The curvature of the energy in N for hard-core bosons on a graph of five sites and seven bonds

The bonds ⟨ij⟩ are 1–2, 1–3, 2–3, 2–4, 2–5, 3–4, 3–5. N bosons, at most one to a site, have H = Σ [V nᵢnⱼ − t(bᵢ†bⱼ + bⱼ†bᵢ)]. With E(N) the lowest eigenvalue, is G = E(N + 1) + E(N − 1) − 2E(N) positive?
  (a) N = 2; t = 1; V = 8 on 2–3 and 2 elsewhere
  (b) N = 2; t = 1; V = 2 on 2–3 and 6 elsewhere
  (c) N = 2; t = 1; V = 1

Bounds are rounded outwards (lower ones down, upper ones up). Percentages come from the rounded numbers as printed.

(a) Take N = 1. No off-diagonal element is positive, so by Perron–Frobenius some ground state is nonnegative and has every symmetry. Up to the site permutations (1 4 5), (1 4) and (2 3), the amplitudes (with their weights) are ψ₁ on 10000 (3), ψ₂ on 01000 (2). The weight w counts the configurations that share an amplitude. H is symmetric for the squared norm Σ wψ², and ⟨H⟩ = Σ wψ(Hψ)/Σ wψ². On the amplitudes, H acts as
  (Hψ)₁ = −2ψ₂
  (Hψ)₂ = −3ψ₁ − ψ₂
For any positive ψ, the lowest level is a weighted average of the entry-by-entry ratios Hψ/ψ, as the overlap of ψ with that nonnegative ground state shows. So the least ratio is a lower bound (Barta), while ⟨H⟩ is an upper bound. ψ = (2, 3) gives Hψ = (−6, −9), and the ratios are all equal, so E(1) = −3.

Take N = 2. The amplitudes (with their weights) are ψ₁ on 11000 (6), ψ₂ on 10010 (3), ψ₃ on 01100 (1). Now
  (Hψ)₁ = ψ₁ − 2ψ₂ − ψ₃
  (Hψ)₂ = −4ψ₁
  (Hψ)₃ = −6ψ₁ + 8ψ₃
ψ = (21, 32, 12) gives Hψ = (−55, −84, −30), with ratios of about −2.62, −2.625, −2.5. The least gives E(2) ≥ −21/8 = −2.625, and ⟨H⟩ = (−6930 − 8064 − 360)/(2646 + 3072 + 144) = −2559/977 ≤ −2.6192.

Take N = 3. The amplitudes (with their weights) are ψ₁ on 11100 (3), ψ₂ on 11010 (6), ψ₃ on 10011 (1). Now
  (Hψ)₁ = 12ψ₁ − 4ψ₂
  (Hψ)₂ = −2ψ₁ + 3ψ₂ − ψ₃
  (Hψ)₃ = −6ψ₂
ψ = (3, 10, 39) gives Hψ = (−4, −15, −60), with ratios of about −1.33, −1.5, −1.54. The least gives E(3) ≥ −20/13 ≥ −1.5385, and ⟨H⟩ = (−36 − 900 − 2340)/(27 + 600 + 1521) = −273/179 ≤ −1.5251.

Hence G ≥ −1.5385 − 3 − 2·(−2.6192) = 0.6999 and G ≤ −1.5251 − 3 − 2·(−2.625) = 0.7249, a range of 3.5% of the uncertified numerical value 0.713. So G > 0, and at any chemical potential μ strictly between 0.3808 and 1.0807, E − μN is lower at N = 2 than at 1 or 3.

(b) Take N = 1. Up to the site permutations (1 4 5), (1 4) and (2 3), the amplitudes (with their weights) are ψ₁ on 10000 (3), ψ₂ on 01000 (2). Now
  (Hψ)₁ = −2ψ₂
  (Hψ)₂ = −3ψ₁ − ψ₂
ψ = (2, 3) gives Hψ = (−6, −9), and the ratios are all equal, so E(1) = −3.

Take N = 2. The amplitudes (with their weights) are ψ₁ on 11000 (6), ψ₂ on 10010 (3), ψ₃ on 01100 (1). Now
  (Hψ)₁ = 5ψ₁ − 2ψ₂ − ψ₃
  (Hψ)₂ = −4ψ₁
  (Hψ)₃ = −6ψ₁ + 2ψ₃
ψ = (15, 37, 25) gives Hψ = (−24, −60, −40), with ratios of about −1.6, −1.62, −1.6. The least gives E(2) ≥ −60/37 ≥ −1.6217, and ⟨H⟩ = (−2160 − 6660 − 1000)/(1350 + 4107 + 625) = −4910/3041 ≤ −1.6146.

Take N = 3. The amplitudes (with their weights) are ψ₁ on 11100 (3), ψ₂ on 11010 (6), ψ₃ on 10011 (1). Now
  (Hψ)₁ = 14ψ₁ − 4ψ₂
  (Hψ)₂ = −2ψ₁ + 11ψ₂ − ψ₃
  (Hψ)₃ = −6ψ₂
ψ = (1, 3, 32) gives Hψ = (2, −1, −18), with ratios of about 2, −0.33, −0.56. The least gives E(3) ≥ −9/16 = −0.5625, and ⟨H⟩ = (6 − 18 − 576)/(3 + 54 + 1024) = −588/1081 ≤ −0.5439.

Hence G ≥ −0.5625 − 3 − 2·(−1.6146) = −0.3333 and G ≤ −0.5439 − 3 − 2·(−1.6217) = −0.3005, a range of 10% of the numerical value −0.316. So G < 0, and N = 2 minimizes E − μN at no chemical potential μ.

(c) Take N = 1. Up to the site permutations (1 4 5), (1 4) and (2 3), the amplitudes (with their weights) are ψ₁ on 10000 (3), ψ₂ on 01000 (2). Now
  (Hψ)₁ = −2ψ₂
  (Hψ)₂ = −3ψ₁ − ψ₂
ψ = (2, 3) gives Hψ = (−6, −9), and the ratios are all equal, so E(1) = −3.

Take N = 2. The amplitudes (with their weights) are ψ₁ on 11000 (6), ψ₂ on 10010 (3), ψ₃ on 01100 (1). Now
  (Hψ)₁ = −2ψ₂ − ψ₃
  (Hψ)₂ = −4ψ₁
  (Hψ)₃ = −6ψ₁ + ψ₃
ψ = (16, 18, 21) gives Hψ = (−57, −64, −75), with ratios of about −3.56, −3.56, −3.57. The least gives E(2) ≥ −25/7 ≥ −3.5715, and ⟨H⟩ = (−5472 − 3456 − 1575)/(1536 + 972 + 441) = −3501/983 ≤ −3.5615.

Take N = 3. The amplitudes (with their weights) are ψ₁ on 11100 (3), ψ₂ on 11010 (6), ψ₃ on 10011 (1). Now
  (Hψ)₁ = 3ψ₁ − 4ψ₂
  (Hψ)₂ = −2ψ₁ + ψ₂ − ψ₃
  (Hψ)₃ = −6ψ₂
ψ = (12, 17, 38) gives Hψ = (−32, −45, −102), with ratios of about −2.67, −2.65, −2.68. The least gives E(3) ≥ −51/19 ≥ −2.6843, and ⟨H⟩ = (−1152 − 4590 − 3876)/(432 + 1734 + 1444) = −4809/1805 ≤ −2.6642.

Hence G ≥ −2.6843 − 3 − 2·(−3.5615) = 1.4387 and G ≤ −2.6642 − 3 − 2·(−3.5715) = 1.4788, a range of 2.7% of the numerical value 1.459. So G > 0, and at any chemical potential μ strictly between −0.5615 and 0.8772, E − μN is lower at N = 2 than at 1 or 3.